Free energy of the spin-½ Heisenberg antiferromagnet on the square lattice with two types of bond at T = 4

The infinite square lattice has sites A, B, C and D in each cell (x,y). With a bare letter meaning cell 0, the bonds of type 1 are the translates of A–B, A–B(−1,0), A–C and A–C(0,−1); those of type 2 are the translates of B–D, B–D(0,−1), C–D and C–D(−1,0). Each site has Pauli matrices σ = (X, Y, Z), and H is the sum of σᵢ·σⱼ over bonds of type 1 and (1/4) σᵢ·σⱼ over bonds of type 2. Bound f = −T ln tr e^(−H/T) per site.

Bounds are rounded outwards (lower ones down, upper ones up). Gaps and their scale Δ come from the printed numbers, and Δ is rounded up.

Cover the lattice with copies of a tile of N sites. The product of their Gibbs states gives Nf ≤ −T ln tr e^(−H_tile/T) + ⟨cut bonds⟩ (Gibbs–Bogoliubov). For a lower bound, put bonds related by H's symmetries in one class, and divide each coupling in the tile by the share of its class that the tiles keep. H is then the mean of that tiling's symmetric images, and as f is concave in H, Nf is at least the scaled tile's free energy.

The tile 1 = A, 2 = B, 3 = C, 4 = D has these levels.
total spin 0: −5, 0
total spin 1: (−5 − √97)/4, 0, (−5 + √97)/4
total spin 2: 5/2
The trace is e^(5/4) + 3e^(0.9281) + 4 + 3e^(−0.303) + 5e^(−5/8) ≈ 19.97, and the cut bonds average zero, so f ≤ −2.9942. Scaling 1–2, 1–3, 2–4, 3–4 by 2 makes the trace e^(5/2) + 3e^(1.8561) + 4 + 3e^(−0.606) + 5e^(−5/4) ≈ 38.45, so f ≥ −3.6494.

These are the bounds from the tiles found to keep the most squared coupling, with times that leave out that search.
N | bonds kept | f ≥ | f ≤ | time
4 | 4 of 8 | −3.6494 | −2.9942 | 0.01 s
8 | 10 of 16 | −3.4527 | −3.0437 | 0.04 s
12 | 16 of 24 | −3.4077 | −3.0603 | 2 s

Now order the sites by y, then x, then letter. Give each a shield, a few earlier sites, and let h be its bonds to earlier sites. By strong subadditivity, f is at least the mean over sites of ⟨h⟩ − T[S(site and shield) − S(shield)]. Each term alone is at least −T ln λmax(R), where R is e^(−h/T) traced over the site.
A has the earlier neighbours B(−1,0), C(0,−1), and R has eigenvalues 2.000, 2.621 (×3). Its shield then grows by C(1,−1), D(−1,0), D(0,−1), C(−1,0).
B has the earlier neighbours A, D(0,−1), and R has eigenvalues 2.133, 2.275 (×3). Its shield then grows by C(1,−1), C(2,−1), D(1,−1), D(−1,0).
C has the earlier neighbours A, D(−1,0), and R has eigenvalues 2.133, 2.275 (×3). Its shield then grows by C(−1,0), B, C(1,−1), C(−2,0).
D has the earlier neighbours C, B, and R has eigenvalues 2.000, 2.033 (×3). Its shield then grows by C(1,−1), C(2,−1), C(−1,0), D(1,−1).
So −ln(2.621 × 2.275 × 2.275 × 2.033) gives f ≥ −3.32. The Markov entropy decomposition instead minimizes that mean over density matrices that agree wherever their images under H's symmetries overlap, with shields grown to k sites. Its gap to the best tiling's f ≤ −3.0603 is given relative to Δ = 0.445, the most that the best lower bound lets f lie below −T ln 2.
k | unknown averages | f ≥ | gap/Δ | time
2 | 4 | −3.2945 | 53% | 0.2 s
3 | 25 | −3.2327 | 39% | 0.3 s
4 | 81 | −3.2182 | 35% | 0.6 s
5 | 329 | −3.2173 | 35% | 3 s
6 | 1195 | −3.2168 | 35% | 15 s

These are some uncertified averages in the density matrices that attain those bounds, with a dash where none of them holds the sites.
average | k = 2 | k = 3 | k = 6
⟨XX⟩ on A, B | −0.329 | −0.293 | −0.285
⟨XX⟩ on B, D | −0.109 | −0.098 | −0.071
⟨ZZ⟩ on A, C(1,−1) | – | −0.040 | −0.018
⟨ZZ⟩ on B(−1,0), C(0,−1) | 0.333 | 0.076 | 0.064
⟨ZZ⟩ on B(−1,0), C(1,−1) | – | 0.086 | 0.009
⟨ZZ⟩ on C(0,−1), C(1,−1) | – | 0.017 | 0.012
⟨ZZ⟩ on A, D(0,−1) | 0.194 | 0.189 | 0.030
⟨ZZ⟩ on D, C(1,−1) | – | −0.007 | −0.010
⟨ZZ⟩ on C, C(1,−1) | – | 0.007 | 0.005

With translations as the only lattice symmetry, k = 4 gives −3.2245. For comparison, the high-temperature series −T ln 2 − (51/32)T⁻¹ − (65/64)T⁻² + (2249/1024)T⁻³ is no bound. It is set beside the bounds on f here.
T | k = 4 ≥ | tiles ≤ | series
16 | −11.194 | −11.159 | −11.193
8 | −5.759 | −5.686 | −5.756
4 | −3.219 | −3.060 | −3.200
2 | −2.269 | −1.925 | −2.163
1 | −2.100 | −1.523 | −1.106